An acceptor in a spherical valence band

The Luttinger parameters are γ₁ = 1 and γ₂ = γ₃ = 0.35. With spin-3/2 matrices J, in effective atomic units, H = 0.9375p² − 0.35(p·J)² − 1/r. Enclose E, the second level with total angular momentum F = 3/2 and odd parity, in the 3D continuum.

Bounds are rounded outwards (lower ones down, upper ones up), and each ε up to which W ≥ 0 is proved is rounded down. Gaps and percentages come from the printed numbers.

The bands' inverse masses are 0.3 and 1.7. The kinetic energy is ½p·Gp for a 12×12 matrix G, whose symmetric choice has eigenvalues −0.4 (×4), 1.35 (×6) and 2.75 (×2). The momenta commute, so 0.7iε_abc J_c can be added to G_ab for free, which makes them 0.3 (×10) and 4.5 (×2).

The kinetic energy is at least 0.15p², and the sector's second Coulomb level has n = 3, so E ≥ −1/(2·0.3·3²) ≥ −0.1852.

To prove E ≥ ε, show that H − ε has at most one negative eigenvalue. For a share t of the kinetic energy, write H − ε = [t(p² + λ²)/2 − 1/r] + W. The bracket is diagonal in the Sturmians, which are Coulomb functions with the common exponent λ and ⟨1/r⟩ = 1. Its entries are tλn − 1, with n = radial nodes + ℓ + 1, so only the first few are negative. W is a sum of squares ‖Xψ‖². Projecting each Xψ on a few Sturmians can only lower it, and leaves a finite matrix (Bazley–Fox).

Take t = 0.29, λ = 1.15 and ε = −0.1918, so that W = ½p·(G − 0.29)p + 0.0000375. Drop the last term, which is positive. Let c₁ to c₈ be ψ's coefficients on (nℓ) = 2p, 3p, 4p, 4f, 5p, 5f, 6p, 6f. The bracket is nonnegative on all others, and on these it gives
  −0.333c₁² + 0.0005c₂² + 0.334c₃² + 0.334c₄² + 0.6675c₅² + 0.6675c₆² + 1.001c₇² + 1.001c₈².
Projected on n ≤ 5, the term in p·(G − t)p adds
  0.1695(c₁ + 0.4556c₂ − 0.1124c₃ + 3.933c₄ − 0.1987c₅ + 1.738c₆ − 0.1051c₇ + 0.7374c₈)²
  + 0.1965(c₂ + 0.4474c₃ − 0.2734c₄ − 0.4361c₅ + 3.815c₆ − 0.2308c₇ + 1.619c₈)²
  + 0.1831(c₃ − (2√21/15)c₄ + (√2/57)c₅ − 0.02274c₆ − 0.5158c₇ + (15√21/19)c₈)²
  + 0.2149(c₄ + 0.3341c₆ − 0.009174c₈)²
  + 0.01059(c₅ − (√21/5)c₆ + (2√7/7)c₇ − (3√42/10)c₈)²
  + 0.2298(c₆ + (√2/3)c₈)²
  + 0.002875(c₇)²
  + 0.1777(c₈)².
The sum has the diagonal −0.164, 0.232, 0.559, 3.25, 0.722, 4.30, 1.07, 4.27. Eliminating c₈ down to c₁ gives the pivots 4.27, 1.02, 3.74, 0.686, 2.97, 0.396, 0.048, −0.305. With only one negative pivot, E ≥ −0.1918.

Now every square is projected on n ≤ N + 1. The upper bound is Rayleigh–Ritz's on n ≤ N, with its own λ, and both are checked in interval arithmetic.
N | functions | λ | t | lower | upper | gap/binding | seconds, given λ
3 | 2 | 1.1 | 0.29 | −0.1759 | −0.126 | 0.29 | 0.1
4 | 4 | 1 | 0.298 | −0.1749 | −0.138 | 0.21 | 0.1
6 | 8 | 1 | 0.298 | −0.17364 | −0.1708 | 0.016 | 0.1
8 | 12 | 1 | 0.298 | −0.17340 | −0.17288 | 0.0030 | 0.1
11 | 18 | 1 | 0.298 | −0.173317 | −0.173261 | 3.2e-4 | 0.2
15 | 26 | 1 | 0.298 | −0.1732940 | −0.1732804 | 7.8e-5 | 0.2
21 | 38 | 1 | 0.298 | −0.1732874 | −0.17328507 | 1.3e-5 | 0.2
29 | 54 | 1 | 0.298 | −0.17328579 | −0.17328530 | 2.8e-6 | 0.3
41 | 78 | 1 | 0.298 | −0.173285422 | −0.173285328 | 5.4e-7 | 0.4
The binding energy obeys 0.173285328 ≤ −E ≤ 0.173285422, and relative gaps use its lower end. The earlier lower bounds fall short of the best upper one by 6.9% (heaviest mass) and 11% (the worked projection).

At N = 21 and λ = 1, a small t leaves more Sturmians with tλn < 1, and a large t makes W ≥ 0 fail sooner:
t | 1/(tλ) | W ≥ 0 is proved up to ε = | lower
0.03 | 33.3 | −0.0150 | none found
0.07 | 14.3 | −0.0350 | −0.173333
0.2 | 5.00 | −0.1000 | −0.173299
0.29 | 3.45 | −0.1450 | −0.1732881
0.298 | 3.36 | −0.1490 | −0.1732874

The best Ritz function's moments (uncertified) are ⟨1/r⟩ ≈ 0.347, ⟨r⟩ ≈ 4.03 and ⟨p²⟩ ≈ 1.14. The weights of ℓ = 1 and 3 are 0.9478 and 0.0522.

Other levels, bounded the same way:
sector | level | lower | upper | level − E ≥ | ≤
F = 3/2, even | 1 | −0.92852 | −0.92848 | −0.75524 | −0.75519
F = 5/2, odd | 1 | −0.23028 | −0.23027 | −0.05700 | −0.05698
F = 5/2, even | 1 | −0.16760 | −0.16758 | 0.00568 | 0.00571
F = 3/2, odd | 1 | −0.38364 | −0.38360 | −0.21036 | −0.21031

Varying a factor on γ₂ and γ₃:
factor | binding at least | at most
0.3 | 0.06825 | 0.06826
0.6 | 0.09128 | 0.09129
0.9 | 0.14110 | 0.14111
1 | 0.17328 | 0.17329